Two bosons in a quartic double well, in one dimension

Two bosons (ħ = m = 1) move in the continuum on the whole line, in the potential v(x) = 0.25x⁴ − 0.5x² + 0.05x. They have the Rydberg-dressed repulsion w(r) = 0.5/[1 + r⁶]. E is the lowest level, and E′ the second level.

Bounds, including those on v and orbital energies, are rounded outwards (lower ones down, upper ones up); a tiny safety margin can shift even round values. Gaps come from the printed numbers.

Cutting the line at ±4 with Neumann conditions can only lower E, and v ≥ 55.799 outside. With one or two particles out there, their repulsion dropped and the rest bounded as below, the energy is at least 0.144 + 55.799 = 55.943 or 2 × 55.799 = 111.598. So a lower bound for |x| < 4 holds on the whole line, up to 55.943.

Inside the cuts, orbitals 1 to 3 have energies of at least 0.144, 0.873, 2.127. Dropping w gives E ≥ 2 × 0.144 = 0.288.

A preliminary trial state gives E ≤ 0.58. Bazley's inequality w ≥ P[P(w + c)⁻¹P]⁻¹P − c holds for any projection P and shift c > 0. If P keeps the orbital products with energy under the cutoff 0.58 + c, all others stay at or above 0.58, and a finite matrix gives the bound. For the orbitals (1,1) alone, ⟨w⟩ ≈ 0.303 would become 1/1.917 − 0.3 ≈ 0.222 at c = 0.3. The cutoff 0.88 keeps one state and gives 0.511. The final trial state's main configurations in the first eight orbitals have these uncertified weights.
orbitals | energy | in that matrix's lowest state | in the final trial state
(1,1) | 2 × 0.144 = 0.288 | 1.0000 | 0.9857
(2,2) | 2 × 0.873 = 1.746 | left out | 0.0102
(1,3) | 0.144 + 2.127 = 2.271 | left out | 0.0033
(1,2) | 0.144 + 0.873 = 1.017 | left out | 0.0003
(3,3) | 2 × 2.127 = 4.254 | left out | 0.0003
all others | – | under 0.0005 | 0.0002

Rayleigh–Ritz with walls at ±4 gives upper bounds, and gaps are relative to w's effect, 0.282.
c | cutoff | Neumann states | lower | upper | gap | time
0.3 | 0.88 | 1 | 0.511 | 0.593 | 29% | 20 ms
1.5 | 2.08 | 3 | 0.566 | 0.579 | 4.6% | 20 ms
5 | 5.58 | 9 | 0.57015 | 0.57056 | 0.15% | 20 ms
15 | 15.58 | 33 | 0.570353 | 0.570425 | 0.026% | 30 ms
30 | 30.58 | 82 | 0.5703736 | 0.5703811 | 0.0027% | 30 ms
At the fixed cutoff 15.58, c = 0.75 gives 0.569382, c = 7.5 gives 0.570286, c = 15 gives 0.570353 and c = 16.5 gives only the omitted states' 15.58 − 16.5 = −0.92. Altogether 0.5703736 ≤ E ≤ 0.5703811.

The same method encloses the other states.
state | bound without w (inside the cuts) | main orbitals and weight | lower | upper | minus E
second level | 1.017 | (1,2), 99% | 1.3737639 | 1.3737716 | [0.8033828, 0.8033980]
third level | 1.746 | (2,2), 95% | 1.9627152 | 1.9627212 | [1.3923341, 1.3923476]

Other repulsions give:
w | E | E′ − E
0.05/[1 + r⁶] | [0.31997, 0.31998] | [0.73462, 0.73465]
0.125/[1 + r⁶] | [0.36427, 0.36429] | [0.74486, 0.74489]
0.25/[1 + r⁶] | [0.43589, 0.43590] | [0.76301, 0.76303]
0.75/[1 + r⁶] | [0.69257, 0.69259] | [0.84919, 0.84924]